Relaxation rate of a birth–death process with stimulated and spontaneous emission

A count n = 0, 1, 2, … rises by one at rate b(n) = 4n/(n + 5) + 4(n + 1) (saturating self-activation + stimulated and spontaneous emission) and falls by one at rate d(n) = 6n + 0.2n(n − 1)(n − 2) (decay + three-body loss). Bound the generator's gap Δ, with no cut-off on n.

Bounds are rounded outwards (lower ones down, upper ones up). Percentages come from the printed bounds.

For any observable f, the differences f(n+1) − f(n) decay under a tridiagonal matrix whose row n is −d(n), a(n) = b(n) + d(n+1), −b(n+1). Constants drop out, so its lowest level is Δ. A positive trial vector with successive ratios v(n) gives Chen's Barta-type bound Δ ≥ inf κ(n), κ = a(n) − d(n)/v(n−1) − b(n+1)v(n).
With v = 1, κ = (3n⁴ + 30n³ + 67n² + 20n + 200)/[5(n + 5)(n + 6)], and runs 4/3, 32/21, 199/70, 479/90, 404/45, 152/11, …. Its least value is at n = 0, so Δ ≥ 4/3.

From π(n+1)/π(n) = b(n)/d(n+1), the equilibrium π runs 0.35, 0.23, 0.17, 0.12, 0.070, 0.036, 0.016, 0.0057, …, with median 1. Hardy's inequality gives Δ ≥ 1/(4B), where B is the largest product of a tail's probability and the resistance Σ1/(πb) between it and the median. From the unrounded π, the largest on each side are 1/b(0) = 1/4 for n = 0 and 0.246 × 0.943 for n ≥ 3. So Δ ≥ 1/(4 × 0.25) ≥ 1.00.

To force κ ≥ x, take p(n) = b(n+1)v(n) from the pivots p(n) = a(n) − x − b(n)d(n)/p(n−1):
n | b | d | a | p at x = 3.43, rounded down | at 3.45, up
0 | 4 | 0 | 10 | 6.57 | 6.55
1 | 26/3 | 6 | 62/3 | 9.321 | 9.278
2 | 92/7 | 12 | 1132/35 | 11.99 | 11.9
3 | 17.5 | 19.2 | 46.3 | 14.84 | 14.62
4 | 196/9 | 28.8 | 574/9 | 18.08 | 17.43
5 | 26 | 42 | 86 | 22.17 | 19.9
6 | 332/11 | 60 | 1256/11 | 29.06 | 19.74
7 | 103/3 | 84 | 2243/15 | 46.86 | −0.01595
8 | 500/13 | 115.2 | 12562/65 | – | –
As p(7) ≥ b(8), continue with v = 1. Then κ(8 + j) − 3.43 ≥ (60j⁴ + 2520j³ + 38437j² + 250659j + 583494)/[100(j + 13)(j + 14)] ≥ 0, so Δ ≥ 3.43. The pivot −0.01595 shows that a finite block has a level at or below 3.45, so Δ ≤ 3.45.

The same two tests, with x optimized:
pivots kept | tail v | Δ ≥ | Δ ≤ | width over the best upper bound | seconds
2 | 1 | 1.44 | 6.37 | 143% | 0.2
3 | 1 | 1.95 | 4.85 | 84% | 0.2
5 | 1 | 3.12 | 3.72 | 17% | 0.2
7 | 1 | 3.418 | 3.472 | 1.6% | 0.2
9 | 1 | 3.43976 | 3.4423 | 0.074% | 0.2
10 | 1 | 3.44043 | 3.44086 | 0.012% | 0.1
12 | 1 | 3.44055 | 3.44057 | <0.001% | 0.2

So 3.44055 ≤ Δ ≤ 3.44057, a width of under 0.001% of the upper bound. Hardy reaches 29% of that bound, and v = 1 reaches 39%. The test function n has ⟨b⟩/Var n ≈ 10.91/2.630, about 1.21 times that bound (uncertified).